Ground state of 5 particles with the Yukawa repulsion exp(−2r)/r on a spherical cap

5 identical classical particles lie on the part z ≥ −1/2 of the sphere ρ² + z² = 1 (ρ is the distance from the z axis). Each of the 10 pairs adds v = exp(−2r)/r, with r the straight-line distance. Enclose the lowest energy E₀ over all configurations.

Bounds are rounded outwards (lower ones down, upper ones up). Gaps come from the printed bounds.

The tangent in r² at r = 1.58 gives v ≥ 0.082703 − 0.022373r² (rounded outwards). All points lie in a ball of squared radius 1, so Σ_pairs r² ≤ 25, and E₀ ≥ 0.2677. A regular 5-gon at ρ = 1 has the distances 1.176, 1.902. Unrounded, they give v = 0.0810, 0.0117, so E₀ ≤ 0.464.

The best of 600 numerical descents (point group D3h), with its particles grouped by place on the meridian, and with distances and energies from the unrounded positions:
particles | ρ | z | azimuths φ (°) | nearest r | Σv within
1 | 0.298 | 0.954 | 3 | 1.414 | 0
1 | 0.955 | 0.298 | 180 | 1.414 | 0
3 | 0.87 to 0.95 | −0.49 to −0.3 | 0 100 261 | 1.414 | 0.10166
Pairs between rows add 0.04179 (1 with 2), 0.07794 (1 with 3), 0.09275 (2 with 3). The total, verified and rounded up, gives E₀ ≤ 0.3142.

Let K(x, x′) = Σ_m K_m(s, s′) cos m(φ − φ′), s being the place on the meridian. If each K_m is a positive semidefinite form in a few functions of s, then Σ_ij K, with i = j included, is a sum of squares. Subtracting it and sharing the one-body terms among the pairs gives E₀ ≥ 10 min [v − 2K(x, x′) + W(x) + W(x′)] with W = −K(x, x)/4. With functions adapted to the trial configuration above, a semidefinite program picks K at sampled positions, and the minimum is then bounded rigorously on small cells that cover all positions. Its dual, the relaxed optimum, is a pair distribution that no configuration need have. The table gives its (uncertified) particle count and mean z in zones cut midway between the rows above. Gaps are relative to 5a|v′(a)| = 0.807, with a = 1.41 the median nearest distance.
functions for m = 0, 1, … | relaxed optimum | lower bound | gap | seconds
2 1 | 1.66 at 0.84, 0.01 at 0.45, 3.33 at −0.41 | 0.2623 | 6.4% | 6.6
3 2 1 | 0.39 at 0.93, 1.63 at 0.58, 2.98 at −0.42 | 0.2995 | 1.8% | 5.0
5 3 2 1 | 0.01 at 0.85, 2.25 at 0.63, 2.74 at −0.5 | 0.3029 | 1.4% | 7.3
6 4 4 3 2 1 | 0.01 at 0.82, 2.24 at 0.64, 2.75 at −0.5 | 0.3046 | 1.2% | 7.8
8 6 6 5 4 3 2 2 1 | 0.11 at 0.89, 2.15 at 0.61, 2.74 at −0.49 | 0.3058 | 1.0% | 7.9

Of the best kernel's gap of 0.0084 (with shares from unrounded values), 48% is the trial's Σ_ij K, led by m = 2 (19%), m = 6 (12%), m = 0 (6%) and m = 1 (4%). Passing from sampled positions to whole cells loses under 1%, and the rest is pairs above the minimum.

The number n of particles with z > cos(π/4) ≈ 0.707 is 1 in the trial and 0.11 in the best kernel's relaxed optimum. Once n is fixed, pairs with two, one or no particles there can have separate minima. For n = 1 a new kernel gives 4 × 0.0306236 + 6 × 0.0305744 ≥ 0.3059. One more kernel is made for n = 0 and one for n = 2 to 5 together (27 s in all), and each n takes the best bound from any kernel, the earlier ones included:
n | E, at least
0 | 0.3060
1 | 0.3059
2 | 0.3076
3 | 0.3119
4 to 5 | 0.3146
Bounds above 0.3142 rule out all but n = 0 to 3 for a ground state. In all, 0.3059 ≤ E₀ ≤ 0.3142, a gap of 1.0% against the tangent's 5.8%.